Consistent marginals for a spin-½ chain with XYY and Z terms

Each site n ∈ ℤ has a spin ½, with Pauli matrices Xₙ, Yₙ, Zₙ, and

H = Σₙ [XₙYₙ₊₁Yₙ₊₂ − 0.5 Zₙ].

Bound the ground-state energy per site, e, by requiring a cluster's density matrix to look translation invariant.

Gaps and percentages come from the printed, rounded numbers, unless stated otherwise.

On sites 1…4, sharing each term equally among its copies gives

K = (1/2) (X₁Y₂Y₃ + X₂Y₃Y₄) − (1/8) (Z₁ + Z₂ + Z₃ + Z₄),

whose translates add up to H. The lowest of the 16 levels of K is −(1 + √41)/8 ≈ −0.9254. So e ≥ −0.926 (bounds are verified and rounded outwards). Averaged over translations, the true state has the same reduced density matrix (marginal) on sites 1, 2, 3 and on 2, 3, 4, and minimizing ⟨K⟩ under that condition raises the bound to −0.822. To see what matters, each row below requires one more operator to have the same mean on all its copies in the cluster. Each was picked for its gain and simplicity, from up to 13 tried at that step.

operator | copies' means in the previous optimal density matrix | e ≥ | part of the full gain so far | lost if only this row is dropped (from unrounded values)
Zₙ | 0.73, 0.47, 0.47, 0.73 | −0.867 | 57% | 62%
ZₙZₙ₊₁ | 0.58, 1.00, 0.58 | −0.840 | 83% | 43%
XₙXₙ₊₁Xₙ₊₂ | 0.36, 0.56 | −0.831 | 91% | 9%
YₙXₙ₊₁Yₙ₊₂ | −0.48, −0.27 | −0.822 | 100% | 9%

The multipliers of these conditions add terms that cancel between translates. Rounded, they give the certificate

K′ = 0.5 X₁Y₂Y₃ + 0.5 X₂Y₃Y₄ + 0.02 Z₁ − 0.27 Z₂ − 0.27 Z₃ + 0.02 Z₄ − 0.1 Z₁Z₂ + 0.2 Z₂Z₃ − 0.1 Z₃Z₄ − 0.08 X₁X₂X₃ + 0.08 X₂X₃X₄ − 0.08 Y₁X₂Y₃ + 0.08 Y₂X₃Y₄.

The lowest of the 16 levels of K′ is −0.8254. So e ≥ −0.826. The last row's −0.822 uses the multipliers before rounding, in a separate certificate.

Matrix-product states of bond dimension χ give e ≤ −0.650 (χ = 2), −0.7404 (χ = 4) and −0.7416 (χ = 8 to 32). The best product state found has −0.5000, so the correlation energy is about 0.2416. The table's three lower bounds impose no condition, equal means for the terms of H, and equal marginals. The gap from the third to −0.7416 is given relative to the correlation energy.

cluster | states | no condition | terms of H | marginals | gap | time
1, 2, 3 | 8 | −1.119 | −1.119 | −1.119 | 156% | 0.02 s
1…4 | 16 | −0.926 | −0.867 | −0.822 | 33% | 0.01 s
1…5 | 32 | −0.851 | −0.764 | −0.764 | 9.3% | 0.03 s
1…6 | 64 | −0.826 | −0.764 | −0.764 | 9.3% | 0.1 s
1…7 | 128 | −0.810 | −0.759 | −0.7442 | 1.1% | 2 s

Hence −0.7442 ≤ e ≤ −0.7416. The lower bound comes from the marginals on sites 1…7, by a separate certificate that is not printed. On sites 1…7, operators outside H close 85% of the gap left at −0.759.

uncertified mean | optimum on 4 spins | on 7 | trial state
XₙYₙ₊₁Yₙ₊₂ | −0.577 | −0.391 | −0.382
Zₙ | 0.489 | 0.706 | 0.719
ZₙZₙ₊₁ | 0.505 | 0.818 | 0.823
XₙXₙ₊₁Xₙ₊₂ | 0.231 | 0.390 | 0.381
YₙXₙ₊₁Yₙ₊₂ | −0.231 | −0.390 | −0.381

The optimum has entropy 1.35 bits on sites 1…4 but 1.63 on 1, 2, 3, a drop that no translation-invariant state can have. On 1…7 the drop is 0.12 bits.

With coefficient g on O = Zₙ, equal marginals within sites 1…6 and freshly optimized trial states with χ ≤ 16 give:

g | e ≥ | e ≤ | product state | gap | ⟨O⟩ at the optimum | in the trial state
−0.25 | −0.630 | −0.583 | −0.412 | 27% | 0.397 | 0.526
−0.5 | −0.764 | −0.7416 | −0.5000 | 9.3% | 0.655 | 0.719
−0.75 | −0.947 | −0.935 | −0.750 | 6.5% | 0.792 | 0.821
−1 | −1.1548 | −1.1486 | −1.0000 | 4.2% | 0.866 | 0.880
−1.5 | −1.6073 | −1.6050 | −1.5000 | 2.2% | 0.933 | 0.937